Anharmonic zero-point energy of trifluorostibine

In dimensionless normal coordinates q ∈ ℝ⁶, without rotational and Coriolis terms, model trifluorostibine (SMILES [F][Sb]([F])[F]) by H = Σωᵢ(pᵢ² + qᵢ²)/2 + V₃ + V₄ + 0.01Σqᵢ⁶, with pᵢ = −i∂ᵢ. In cm⁻¹, ω₁ = 647 (Sb–F stretch), ω₂ = 623 (Sb–F stretch), ω₃ = 623 (Sb–F stretch), ω₄ = 238 (bend), ω₅ = 193 (bend) and ω₆ = 193 (bend), and

V₃ = −17q₁³ − 55(q₁q₂² + q₁q₃²) + 6.8q₁q₄² + 10(q₁q₅² + q₁q₆² + q₅q₆²) − 13q₂³ + 40q₂q₃² − 11q₃q₅q₆ − 6.6(q₄q₅² + q₄q₆²) − 3.4q₅³,
V₄ = 0.7q₁⁴ + 3.4(q₁²q₂² + q₁²q₃²) − 1.5q₁²q₄² − (q₁²q₅² + q₁²q₆²) + 1.1(q₂⁴ + q₃⁴) + 2.3q₂²q₃² − 0.6(q₂²q₄² + q₃²q₄²) − 1.1(q₂²q₅² + q₃²q₆²) − 2.5(q₂²q₆² + q₃²q₅²) + 0.4q₄⁴ + 0.2(q₄²q₅² + q₄²q₆²) + 0.33(q₅⁴ + q₆⁴) + 0.66q₅²q₆².

These are the leading terms, rounded, of a fit to B3LYP/def2-TZVPP gradients (dropping the other terms can break the symmetry), and the sextic wall is added by hand. Bound the lowest eigenvalue E. All claims are about this model, not about experiment.

Bounds, including any figure marked "at least", are rounded outwards (lower ones down, upper ones up), and the threshold for t is rounded up. Widths and percentages come from the printed numbers.

The wall is needed. Without it, the potential along q = t(0, 1, 0, 0, 0, 1) is 408t² − 13t³ − 1.07t⁴, negative beyond t = 14.4, so a wave packet moved out there has arbitrarily low energy.

The harmonic ground state has energy 1258.5, plus ¾(0.7 + 2.2 + 0.4 + 0.66) + ¼(6.8 − 1.5 − 2 + 2.3 − 1.2 − 2.2 − 5 + 0.4 + 0.66) = 2.535 from V₄ and 0.1125 from the wall. So E ≤ 1261.1475. At second order, V₃'s mean slopes lower this by 67.1²/1294 + 0.5²/1246 + 6.6²/476 + 0.1²/386 = 3.571, and its three-quantum states by 1.359 (0.399 from q₁q₂²). The result, 1256.218, is no bound.

For polynomials Wᵢ(q), ‖(∂ᵢ + Wᵢ)ψ‖² ≥ 0 says that pᵢ² ≥ ∂ᵢWᵢ − Wᵢ². So E ≥ L if the potential plus Σωᵢ(∂ᵢWᵢ − Wᵢ²)/2 − L is a sum of squares. A semidefinite program finds W and Gram matrices of sizes 50 and 34, which are then made exact and checked. The slack is the distance from L to the best upper bound, 1256.247, relative to the 4.90 by which the harmonic state lies above that.

terms in Wᵢ | coefficients | L | slack | time
linear | 24 | 739.9 | 10500% | 1.2 s
linear, and qᵢ², qᵢ³ | 34 | 1078.6 | 3630% | 1.1 s
any quadratic (without qᵢ³) | 92 | 1213.4 | 874% | 1.1 s
cubic in qᵢ and one other mode | 132 | 1251.6 | 95% | 1.3 s
any cubic | 268 | 1255.93 | 6.5% | 3.5 s

Ritz's method gives E ≤ 1257.61 with up to 2 quanta (28 states), 1256.251 with up to 4 quanta (210 states) and 1256.247 with up to 6 quanta (924 states). Up to 10 quanta change none of these digits.

The last certificate's largest terms are

W₁ ≈ 1.0004q₁ − 0.069 − 0.0356q₃² − 0.0332q₂²
W₂ ≈ 0.9981q₂ − 0.0536q₁q₂ − 0.0209q₂² + 0.0154q₃²
W₃ ≈ 0.9978q₃ − 0.0511q₁q₃ + 0.049q₂q₃ − 0.0113q₅q₆
W₄ ≈ 1.0022q₄ − 0.0147 + 0.0118q₁q₄ − 0.0118q₆²
W₅ ≈ 1.0004q₅ − 0.0197q₄q₅ + 0.018q₁q₅ − 0.0176q₅²
W₆ ≈ 1.0005q₆ + 0.0347q₅q₆ − 0.0195q₄q₆ + 0.0184q₁q₆

To first order, −55q₁q₂² calls for 2·(−55)/1893 = −0.058 as the coefficient of q₁q₂ in W₂; the optimum has −0.054. The dual program is a relaxation: it minimizes the energy over moments of q that obey just these inequalities. The next table gives the fall in L when one Wᵢ alone is kept linear, and uncertified moments for linear W / cubic W / the best Ritz state.

mode | loss | ⟨q⟩ | ⟨q²⟩ | ⟨q⁴⟩
1 (647) | 32 | 0.074 / 0.104 / 0.104 | 0.812 / 0.515 / 0.514 | 34.72 / 0.69 / 0.80
2 (623) | 52 | −0.026 / −0.001 / −0.001 | 0.969 / 0.504 / 0.504 | 55.21 / 0.71 / 0.76
3 (623) | 78 | 0 | 1.058 / 0.504 / 0.504 | 94.52 / 0.71 / 0.76
4 (238) | 0.23 | 0.054 / 0.028 / 0.028 | 0.626 / 0.499 / 0.499 | 20.66 / 0.75 / 0.75
5 (193) | 4.0 | −0.020 / 0.001 / 0.001 | 0.913 / 0.501 / 0.501 | 63.82 / 0.75 / 0.75
6 (193) | 0.22 | 0 | 0.918 / 0.501 / 0.501 | 58.64 / 0.75 / 0.75

Of the first row's slack, the second row (one-mode terms) removes 66%, and the fourth (those and pairs of modes) 99.10%. For this model of trifluorostibine, 1255.93 ≤ E ≤ 1256.247, a width of 0.025% of E. The harmonic value 1258.5 is too high by at least 2.2, and the second-order one is not excluded. With the wall raised from 0.01, the same methods give [1256.20, 1256.48] (width 0.28) at 0.03 and [1256.74, 1257.28] (width 0.54) at 0.1.

Gaps and ratios use the printed bounds unless stated. Intermediate decimals and uncertified values are each rounded from full precision, but the second-order result uses the printed terms. The final lower bound is the row 'any cubic', and needs its whole certificate, not just the terms printed.